Delsarte–Yudin bounds for 7 particles on the sphere S⁵ with the attractive–repulsive power law r² − 3r

N = 7 classical particles lie on the unit sphere in ℝ⁶, and r is the chord between two. The energy E sums r² − 3r over all 21 pairs, and E₀ is its minimum. Particles may coincide.

Bounds, including those on the energy's second difference in N, are rounded outwards (lower ones down, upper ones up) after allowing for numerical error, which can move even a round value. Gaps and the slack on the trial come from the printed bounds.

Write r² − 3r as f(t), with t = x·y = 1 − r²/2. The zonal polynomials of S⁵ are P₁ = t, P₂ = (6t² − 1)/5, P₃ = (8t³ − 3t)/5, P₄ = (80t⁴ − 48t² + 3)/35, P₅ = (24t⁵ − 20t³ + 3t)/7, … By the addition theorem, each structure factor S_k = 1 + (2/7) Σ_pairs P_k(t) is a sum of squares. For h = Σ c_k P_k,
E = 24.5 c₀ − 3.5 h(1) + Σ_pairs (f − h) + 3.5 Σ_(k≥1) c_k S_k,
so E₀ ≥ 24.5 c₀ − 3.5 h(1) if h ≤ f and c₁, c₂, … ≥ 0. Numerically f = −2.14 + 0.258 P₁ + 0.579 P₂ + 0.289 P₃ + 0.179 P₄ + 0.123 P₅ + 0.0903 P₆ + 0.0694 P₇ + 0.0552 P₈ + … No coefficient with 1 ≤ k ≤ 20 is below −10⁻⁵.

Linear programs find h, and interval arithmetic proves h ≤ f. The dual optimum (uncertified) gives a particle w partners at each contact point t, and its first negative S_k shows the least degree worth trying next.
degree | t (w) with w ≥ 0.01 | f(t) | lower bound | next S_k ≤ −0.002 (k ≤ 14) | seconds
1 | −0.125 (6) | −2.25 | −47.2501 | S₂ = −0.087 | 0.01
2 | −0.167 (6) | −2.249 | −47.2340896 | – | 0.03

The best of 300 descents has, numerically, the same distances around every particle. Its pairs lie at t = −1/6 (×21), where f = −2.249. Its S_k start 0, 0, 1.6, 1.3, 0.65, 0.93, 1.2, 0.98. Its verified energy gives −47.2340896 ≤ E₀ ≤ −47.2340895. Random positions average −44.920, so the correlation energy (the amount that the upper bound saves) is 2.314. Relative to the correlation energy, the gap is 0.69% at degree 1 and under 0.0001% at 2.

A short certificate is exactly
h = −2.2341 + 0.091 P₂,
with h ≤ f proved on 9 subintervals. It has h(1) = −2.1431 against f(1) = 0, so E₀ ≥ −47.234600. Its slack on the trial is 0.000511. From unrounded values, the S_k supply under 0.1% of that. The table shares out the rest, assigning the trial's pairs to the nearest local minimum of f − h.
t | P₂ | f | h | pairs | share of slack
−0.167 | −0.167 | −2.2492 | −2.2493 | 21 | over 99.9%

The same h gives E₀ ≥ −1.11705N² + 1.07155N for every N.
N | lower | upper
5 | −22.5685 | −22.4999
6 | −33.7845 | −33.7499
7 | −47.234600 | −47.2340895
8 | −62.919 | −62.670
9 | −80.838 | −80.316
With the best bounds for 7, this puts E₀(8) − 2E₀(7) + E₀(6) between −2.24 and −1.95.